Casimir inequalities for a spin-(½, ½, 3/2) Heisenberg strip with three sites and one pentagon per cell

Each cell n ∈ ℤ has spins aₙ, bₙ and cₙ of lengths ½, ½ and 3/2 (ħ = 1), and

H = Σₙ [aₙ·cₙ + bₙ·aₙ₊₁ + aₙ·aₙ₊₁ + cₙ·bₙ₊₁].

Bound the ground-state energy per cell, e, in exact rationals by adding angular momenta.

Bounds and percentage ranges are rounded outwards (lower ends down, upper ends up), but a fraction's decimal after ≈ is rounded to the nearest. The gap and percentages come from the printed bounds.

Averaged over n, let x = ⟨aₙ·cₙ⟩, y = ⟨bₙ·aₙ₊₁⟩, z = ⟨aₙ·aₙ₊₁⟩ and u = ⟨cₙ·bₙ₊₁⟩, so that e = x + y + z + u. A block here is two groups of spins, with one coupling inside each and one between them. The pairs in a group of total length A add up to [A(A + 1) − Σs(s + 1)]/2, and groups of lengths A ≥ B have a scalar product in [−B(A + 1), AB]. A block's lowest level is a linear inequality on the means, and a linear program combines these.

Single bonds give x ≥ −5/4, y ≥ −3/4, z ≥ −3/4 and u ≥ −5/4, so e ≥ −5/4 − 3/4 − 3/4 − 5/4 = −4.

Blocks of three spins:
- a₁·(c₁ + a₂) ≥ −½×(2 + 1), so x + z ≥ −3/2 (the last optimum had −2).
- b₂·(c₁ + a₃) ≥ −½×(2 + 1), so y + u ≥ −3/2 (was −2).
Then e = (x + z) + (y + u) ≥ −3/2 − 3/2 = −3. An optimal point is x = −1, y = −1/2, z = −1/2, u = −1. Such blocks of four, five or six gain nothing in x, y, z and u alone.

Bring in the uncoupled p = ⟨cₙ·aₙ₊₁⟩ and q = ⟨cₙ·aₙ₊₂⟩, which must cancel in the end:
- With c₁ + a₂ of length 1 or 2, 4 a₁·(c₁ + a₂) + c₁·a₂ is at least −4 − 5/4 = −21/4 or −6 + 3/4 = −21/4, so 4x + 4z + p ≥ −21/4.
- With c₁ + a₃ of length 1 or 2, 4 b₂·(c₁ + a₃) + c₁·a₃ is at least −4 − 5/4 = −21/4 or −6 + 3/4 = −21/4, so 4y + 4u + q ≥ −21/4.
- With a₂ + a₃ of length 0 or 1, −2 c₁·(a₂ + a₃) + 3 a₂·a₃ is at least 0 − 9/4 = −9/4 or −3 + 3/4 = −9/4, so 3z − 2p − 2q ≥ −9/4.
Then e = (3/11)x + (2/11)(4x + 4z + p) + (3/11)(y + u) + (2/11)(4y + 4u + q) + (1/11)(3z − 2p − 2q) ≥ −15/44 − 21/22 − 9/22 − 21/22 − 9/44 = −63/22 ≈ −2.8636. An optimal point is x = −5/4, y = −1/4, z = −5/44, u = −5/4, p = 9/44, q = 3/4.

All two-group blocks of up to six among seven consecutive spins (ordered a₁, b₁, c₁, a₂, …), with 18 unknowns, give e ≥ −2.8429 from 15 inequalities, a separate certificate that is not printed. The uncoupled p and q were picked with hindsight, by trying subsets of the means in this program's certificate.

From above, take products of blocks in which two groups at full length are coupled to their least total spin. The projection theorem gives the moments, and a bond between blocks has their product. Periods of 1, 2 and 3 cells were searched.
- Single spins, repeated every three cells: point a₁, a₂, b₂, b₃, c₃ up and b₁, c₁, c₂, a₃ down. Then x = −3/4, y = (−2×1/4 + 1/4)/3 = −1/12, z = (1/4 − 2×1/4)/3 = −1/12 and u = −3/4, so e ≤ −5/3 ≈ −1.6667.
- Pairs, repeated every three cells: couple c₁ with b₂ to total spin 1, pointing down, so that ⟨c₁·b₂⟩ = −5/4, ⟨cᶻ₁⟩ = −5/4 and ⟨bᶻ₂⟩ = 1/4; likewise c₂ with b₃, pointing up; likewise c₃ with a₃, pointing down; point a₁, b₁ up and a₂ down. Then x = (−2×5/8 − 5/4)/3 = −5/6, y = (−1/4 + 1/16 − 1/8)/3 = −5/48, z = (−1/4 − 1/8 + 1/8)/3 = −1/12 and u = (−2×5/4 − 5/8)/3 = −25/24, so e ≤ −33/16 = −2.0625.
- Up to five spins, repeated every three cells: couple c₁ with a₁ + b₂ (spin 1) to total spin ½, pointing up, so that, for example, ⟨a₁·c₁⟩ = −5/4, ⟨cᶻ₁⟩ = 5/6 and ⟨aᶻ₁⟩ = −1/6; likewise c₂ with a₂ + b₃, pointing up; likewise c₃ with a₃ + b₄, pointing down. Then x = −5/4, y = (−2×1/36 + 1/36)/3 = −1/108, z = (1/36 − 2×1/36)/3 = −1/108 and u = −5/4, so e ≤ −68/27 ≈ −2.5185.

Numerically, locally translation-invariant density matrices on 9 spins certify e ≥ −2.703 (2 s for the best cluster tried), and a matrix-product state of bond dimension 32 certifies e ≤ −2.663 (3 s). The gap between the rational bounds −2.8429 (from all two-group blocks) and −68/27 is 0.324, about 12% of |e| ≈ 2.663. By the numerical bounds, the rational lower bound's own error is 43 to 56% of that gap.

The matrix-product state has x = −1.1790, y = −0.1660, z = −0.1026, u = −1.2155, p = 0.1649 and q = 0.3527 (uncertified). Its excess over −63/22 is the sum of each inequality's slack times its multiplier:

inequality | slack | multiplier | product
x ≥ −5/4 | 0.0710 | 3/11 | 0.0194
4x + 4z + p ≥ −21/4 | 0.2885 | 2/11 | 0.0525
y + u ≥ −3/2 | 0.1185 | 3/11 | 0.0323
4y + 4u + q ≥ −21/4 | 0.0767 | 2/11 | 0.0139
3z − 2p − 2q ≥ −9/4 | 0.9070 | 1/11 | 0.0825

These products, from the rounded means, add up to 0.2006.